The transverse-field Ising model on a triangular prism, at Γ = 0.5

With Pauli matrices on 6 sites, H = C − Γ Σ Xᵢ and C = Σ J ZᵢZⱼ over 9 bonds:
J = 2 on 1–2, 1–3, 2–3, 4–5, 4–6, 5–6
J = 1 on 1–4, 2–5, 3–6
Bound the lowest energy E₀.

Bounds are rounded outwards (lower ones down, upper ones up), and the values g(b) are rounded down before they are summed. Errors come from the printed bounds.

C is least, −7, in 6 configurations, such as {2,3,4} down, which frustrates 2–3, 5–6. So −7 − 6×0.5 = −10 ≤ E₀ ≤ −7. Give each site half of its bonds' energy, of size at most ½Σ|J|. Xᵢ anticommutes with that, so E₀ ≥ −6×√(0.5² + 2.5²) ≥ −15.298. That ignores frustration. Sharing out only 0.1C, and bounding the rest by C's minimum, E₀ ≥ −0.9×7 − 6×√(0.5² + 0.25²) ≥ −9.655.

No off-diagonal element is positive, so E₀ ≥ min Hψ/ψ over configurations, for any ψ > 0 (Barta). Take ψ = r^(C/2) with r = 0.67. If flipping site i raises C by 2bᵢ, then Hψ/ψ = Σ g(bᵢ) with g(b) = −b/2 − 0.5×0.67ᵇ, which is at least −2.568 at b = 5, −1.651 at 3, −0.835 at 1, −0.247 at −1, −0.163 at −3, −1.204 at −5. The worst configuration at each value of C:
C | configurations | down spins of the worst | Hψ/ψ
−7 | 6 | {2,3,4} | 2g(5) + 4g(1) ≥ −8.476
−5 | 12 | {2,4} | 2g(5) + 2g(1) + 2g(−1) ≥ −7.3
−3 | 12 | {1,2,4} | 2g(3) + 2g(1) + 2g(−1) ≥ −5.466
−1 | 6 | {1,4} | 2g(3) + 4g(−1) ≥ −4.29
3 | 12 | {1,2} | g(3) + 2g(1) + 2g(−3) + g(−5) ≥ −4.851
5 | 12 | {1} | g(5) + 2g(−1) + g(−3) + 2g(−5) ≥ −5.633
9 | 2 | {1,2,3} | 6g(−3) ≥ −0.978
15 | 2 | {} | 6g(−5) ≥ −7.224
So Barta's bound is E₀ ≥ −8.476.

The eigenvector certifies −7.85656 ≤ E₀ ≤ −7.85655. It has mean X ≈ 0.49, and weight ≈ 0.74 on the 6 minima of C. Optimized Barta and Rayleigh bounds, with sizes counted after symmetry, and errors from that upper end relative to the 0.85655 that it gains below −7:
  log ψ ∝ C (1 parameter): −8.454 (70%) and −7.774 (9.6%)
  a weight per bond (2 parameters): −7.960 (12%) and −7.837 (2.3%)
  + ZᵢZⱼ at distance 2 (3 parameters): −7.8591 (0.30%) and −7.85587 (0.079%)
  + any function of each bᵢ (4 parameters): −7.8581 (0.18%) and −7.85605 (0.058%)
Minimizing ⟨H⟩ subject only to ⟨O†O⟩ ≥ 0 needs no enumeration. It gives −9.408 (181%; 10 moments) with O spanned by 1 and single Paulis, −8.141 (33%; 17 moments) with bond ZZ too and −7.85684 (0.034%; 67 moments, 0.1 s) with all bond strings.

The two simple lower bounds at other fields, each retuned, with wC shared out among the sites and the rest bounded by C's minimum:
Γ | w | anticommutation ≥ | r | Barta ≥ | E₀ ≤
0.25 | 0.05 | −8.33 | 0.582 | −7.62 | −7.24
1 | 0.2 | −12.31 | 0.75 | −10.48 | −9.65
3 | 0.65 | −22.93 | 0.873 | −20.52 | −19.75
10 | 1 | −61.85 | 0.954 | −60.97 | −60.62